Weighted clusters for the spin-1/2 Heisenberg model in a field on the martini lattice with centred triangles, J = (1, 1, 1), h = 0.5

Spins 1/2 sit on the infinite martini lattice with centred triangles. Its 2D cell has five sites (A1 to A3, B, C), and B(0,−1) is B shifted by (0,−1) cells. Each cell's nine bonds form three symmetry classes:
class 1, J₁ = 1: A1–A2, A1–A3, A2–A3 (making triangles)
class 2, J₂ = 1: A1–B(0,−1), A2–B, A3–B(−1,0) (making three-arm stars)
class 3, J₃ = 1: A1–C, A2–C, A3–C (spokes, making three-arm stars)
H = Σ J Sᵢ·Sⱼ − h Σ Sᶻᵢ counts each bond once, with h = 0.5 and ħ = 1. Bound the ground-state energy per site, e.

Bounds are rounded outwards (lower ones down, upper ones up), and the levels in the term-by-term sum down. Unless stated otherwise, gaps and percentages come from the printed numbers.

Let c₁, c₂, c₃ be the means of ⟨S·S⟩ over each class and m(A), m(B), m(C) those of ⟨Sᶻ⟩ over each letter's sites. Then e = 0.6 c₁ + 0.6 c₂ + 0.6 c₃ − 0.3 m(A) − 0.1 m(B) − 0.1 m(C). Let each bond take the field 0.125 |J| from an A site, (1/6)|J| from a B site and (1/6)|J| from a C site. One bond splits by its total Sᶻ, with levels −0.75, 0.25, 0.125, 0.375 in class 1; −0.25 ± √(0.5² + (1/48)²), 5/48, 19/48 in classes 2 and 3. Term by term, e ≥ −(3/5) × 0.75 − (6/5) × 0.7505 = −1.3506.

Any state bounds e from above. These repeat a unit along the given cell vectors, perhaps with commuting or disjoint gates on top, so that interval arithmetic can evaluate them on the infinite lattice.
optimized unit | repeated by | e ≤
15 unentangled spins | (1,1) (1,−2) | −0.2855
15 spins with 27 commuting gates exp(−iθSᶻSᶻ), one a bond, in local axes | (1,1) (1,−2) | −0.4306
one 15-site cluster | (1,1) (1,−2) | −0.4367
one 15-site cluster joined by one 4-site, one 3-site and one 2-site gate | (1,1) (1,−2) | −0.4553

For Anderson's cluster bound, spread one cell's total couplings, 3 for c₁, 3 for c₂, 3 for c₃, −1.5 for m(A), −0.5 for m(B) and −0.5 for m(C), over the matching terms in a cluster, to make an operator W. Averaged over its symmetry copies, ⟨W⟩ = 5e in the ground state, so e ≥ λ/5 for its lowest eigenvalue λ. The weights can be tuned, and other terms added with weights that cancel over equivalent places, since neither changes that average. These are five of 35 clusters tried with tuned weights, each the best trade-off of bound and simplicity in its size range, except IV, picked as a weaker contrast:
I, A1 with its four neighbours and two further sites: A1, C, B(0,−1), A2, A3, A2(0,−1), A3(1,−1)
II, A1 with its four neighbours and four further sites: A1, C, B(0,−1), A2, A3, A2(0,−1), A3(1,−1), B, B(−1,0)
III, a class-2 bond with two of its five neighbours and eight further sites: A1, B(0,−1), A2(0,−1), A3(1,−1), C(0,−1), C(1,−1), A3(0,−1), A2(1,−1), A1(0,−1), A1(1,−1), B(1,−1), B(−1,−1)
IV, a 9-site ring with three of its nine neighbours: A1, A3, B(−1,0), A2(−1,0), A1(−1,0), B(−1,−1), A3(0,−1), A2(0,−1), B(0,−1), C, C(−1,0), C(0,−1)
V, B with its three neighbours and nine further sites: B, A2, A1(0,1), A3(1,0), C, C(1,0), C(0,1), A1, A3, A1(1,0), A2(1,0), A2(0,1), A3(0,1)

The table has certified lower bounds on e, with the number of free weights in brackets. The gap is from a row's best bound to the best trial state's energy, relative to that energy's magnitude, 0.4553.
cluster | sites | bonds by class | equal weights | tuned weights | added pair terms | added three-site terms | gap | seconds
I | 7 | 3+3+3 | −0.5483 | −0.5072 (5) | −0.5009 (13) | −0.4978 (23) | 9.3% | 0.3
II | 9 | 3+5+3 | −0.5642 | −0.4961 (7) | −0.4878 (25) | −0.4848 (76) | 6.5% | 2
III | 12 | 6+5+6 | −0.5520 | −0.4905 (10) | −0.4882 (38) | −0.4838 (134) | 6.3% | 30
IV | 12 | 3+6+6 | −0.6129 | none free | none free | none free | 35% | 0.3
V | 13 | 9+3+9 | −0.5177 | −0.4888 (3) | −0.4888 (7) | not run | 7.4% | 4
On III, tuned weights close 64% of the gap from −0.5520, added pair terms 2.4% and added three-site terms 4.6%. The 9 sites of II beat the 12 of IV by 0.1281.

Number the sites of III from 1 to 12. Each row's terms share its weight evenly.
for | terms | equal weight | mean in a ground state of that W | tuned weight
c₁ | 3–7, 4–8 | 1 | −0.290 | 1.316
c₁ | 3–9, 4–10 | 1 | −0.107 | 0.918
c₁ | 7–9, 8–10 | 1 | 0.045 | 0.766
c₂ | 1–2 | 0.6 | −0.452 | 0.611
c₂ | 2–3, 2–4 | 1.2 | −0.375 | 2.028
c₂ | 7–12, 8–11 | 1.2 | −0.649 | 0.361
c₃ | 3–5, 4–6 | 1 | 0.092 | 1.253
c₃ | 5–7, 6–8 | 1 | −0.054 | 1.034
c₃ | 5–9, 6–10 | 1 | −0.731 | 0.713
m(A) | 1 | −3/14 | 0.391 | −0.145
m(A) | 3, 4 | −3/7 | 0.356 | −0.707
m(A) | 7, 8 | −3/7 | −0.134 | −0.339
m(A) | 9, 10 | −3/7 | −0.090 | −0.309
m(B) | 2 | −1/6 | −0.247 | −0.534
m(B) | 11, 12 | −1/3 | 0.200 | 0.034
m(C) | 5, 6 | −0.5 | 0.096 | −0.5
Equal weights let c₃ be −0.731 on 5–9 but 0.092 on the equivalent 3–5. Tuning gives these two terms the weights 0.36 and 0.63, and both means become −0.208 in a mixture of the tuned W's lowest states. For total Sᶻ = −2, −1, 0, 1, 2, W's lowest levels are −2.0732, −2.4512, −2.4528, −2.4525, −2.4314, and no other sector goes below the least of them. With these rounded weights, interval Cholesky factorization proves W ≥ −2.4528, so e ≥ −0.4906. The table's −0.4905 comes from a separate certificate, with the weights tuned to seven decimals.

That optimum still tells apart operators that the lattice makes equivalent. Added terms equalize the sets (a), (b) and (c) in turn, each the best of up to four tried, using three of the 28 further free weights.
set | added terms | mean just before its turn | weight
(a) | SˣSˣ + SʸSʸ on 1–3, 1–4 | 0.145 | 0.192
(a) | SˣSˣ + SʸSʸ on 3–4 | 0.118 | −0.192
(b) | Sᶻ₁Sᶻ₁₀, Sᶻ₁Sᶻ₉ | −0.050 | −0.09
(b) | Sᶻ₃Sᶻ₈, Sᶻ₄Sᶻ₇ | −0.022 | 0.09
(c) | SˣSˣ + SʸSʸ on 1–9, 1–10 | −0.079 | −0.048
(c) | SˣSˣ + SʸSʸ on 3–8, 4–7 | −0.042 | 0.048
The 16 earlier weights are now 1.276, 0.972, 0.752, 0.645, 1.998, 0.357, 1.258, 1.025, 0.717, −0.143, −0.715, −0.34, −0.302, −0.537, 0.037, −0.5. With this rounding, W ≥ −2.4474, so e ≥ −0.4895, a gain of 0.0011. With unrounded weights, the three steps bring 56%, 26% and 17% of the gain (99% in all, owing to rounding). The table's −0.4882 comes from a separate certificate, with all 38 free weights tuned to seven decimals.

The best lower bound is the table's entry for III with added three-site terms, whose certificate isn't printed. So −0.4838 ≤ e ≤ −0.4553, which is 0.1698 to 0.1983 below the unentangled state's −0.2855. Diagonalizing 15 sites with periods (1,1) (1,−2) gives an uncertified −0.4721.
uncertified mean | optimum of cluster III | best trial state | difference × coefficient in e
c₁ | −0.1828 | −0.1639 | 0.0113
c₂ | −0.3735 | −0.3410 | 0.0195
c₃ | −0.2104 | −0.2117 | −0.0008
m(A) | −0.0163 | −0.0313 | 0.0045
m(B) | 0.0996 | 0.1134 | −0.0014
m(C) | 0.1863 | 0.2342 | −0.0048
The last column adds up to 0.0283, which differs from cluster III's gap of 0.0285 owing to rounding.

Retuning cluster III, without added terms, at other values of h gives these bounds, beside some of its uncertified means:
h | e ≥ | m(A) | m(B) | m(C)
0.1 | −0.4786 | −0.01 | 0.03 | 0.07
0.3 | −0.4827 | −0.02 | 0.07 | 0.15
0.7 | −0.5018 | −0.01 | 0.12 | 0.22
0.9 | −0.5170 | 0.02 | 0.13 | 0.27
1.3 | −0.5741 | 0.12 | 0.11 | 0.45
Used as a trial state at another h, the original ground state has energy e + (−0.6 m(A) − 0.2 m(B) − 0.2 m(C))(h − 0.5), which can't be below that row's bound. Since e ≤ −0.4553, h = 1.3 gives 0.6 m(A) + 0.2 m(B) + 0.2 m(C) ≤ (−0.5741 + 0.4553)/(−0.8) ≤ 0.149 and h = 0.1 gives 0.6 m(A) + 0.2 m(B) + 0.2 m(C) ≥ (−0.4786 + 0.4553)/0.4 ≥ −0.059.